Ground state of 4 logarithmic charges on the interval (−1, 1) beside 3 fixed charges

4 classical unit charges move on the interval (−1, 1), with the pair energy −ln|x − x′|. Each also has the energy U(x) = −ln|x + 1| − 5 ln|x| − (3/2) ln|x − 1|, from a charge 1 fixed at −1, a charge 5 fixed at 0 and a charge 3/2 fixed at 1. Find the lowest energy E₀, and how many charges lie on each side of 0.

Bounds, including the cost of any other n, are rounded outwards (lower ones down, upper ones up). Gaps come from the printed bounds.

With the order fixed, and the number n of charges left of 0, every term is convex, so the energy lies above its tangent plane and a stationary point is that sector's minimum. Following Stieltjes, let y = Π(x − x_i). The force on x_i from the other mobile charges is y″/(2y′), and must equal U′ = −1/(x + 1) − 5/x − (3/2)/(x − 1). So (x³ − x)y″ + (15x² + x − 10)y′ vanishes at all 4 zeros of y, and is a multiple of y. The leading power fixes the factor as 72x + λ, with λ still free.

Moving 72xy to the left leaves a tridiagonal eigenvalue problem for λ:
1 ↦ −72x
x ↦ −57x² + x − 10
x² ↦ −40x³ + 2x² − 22x
x³ ↦ −21x⁴ + 3x³ − 36x²
x⁴ ↦ 4x⁴ − 52x³
The leading minors of λ minus this matrix, by the three-term recursion, are
λ
λ² − λ − 720
λ³ − 3λ² − 1972λ + 1440
λ⁴ − 6λ³ − 3403λ² + 8796λ + 1032480
λ⁵ − 10λ⁴ − 4471λ³ + 25684λ² + 3150720λ − 5702400

The last has 5 real roots. Each gives a y with a different n, as isolating its zeros in interval arithmetic shows, so every sector is covered. Σx and E use the unrounded zeros.
λ | Σx | zeros | n | E, at least
−58.04 | −2.954 | −0.952, −0.844, −0.682, −0.475 | 4 | 18.7974
−27.792 | −1.514 | −0.941, −0.804, −0.593, 0.824 | 3 | 12.9561
1.792 | −0.105 | −0.921, −0.732, 0.671, 0.878 | 2 | 11.722191
31.593 | 1.314 | −0.88, 0.538, 0.751, 0.905 | 1 | 14.9840
62.447 | 2.783 | 0.43, 0.632, 0.799, 0.923 | 0 | 22.9588
Each sector attains its E, so 11.722191 ≤ E₀ ≤ 11.722192, with n = 2. Any other n costs at least 1.2 more. For n = 2, y ≈ x⁴ + 0.1051x³ − 1.297x² − 0.07114x + 0.3970.

Cluster bounds, for comparison. Averaging over all subsets of m charges, E is 12/(m(m − 1)) times the mean energy of a subset in the weaker field tU, with t = (m − 1)/3. The same equation gives a subset's minimum. The last column is the gap per pair, relative to the unit coupling.
m | t | best positions | minimum | factor | lower bound | gap
2 | 1/3 | −0.879, 0.821 | 1.06205 | 6 | 6.372 | 89%
3 | 2/3 | −0.924, −0.679, 0.823 | 5.27929 | 2 | 10.558 | 19%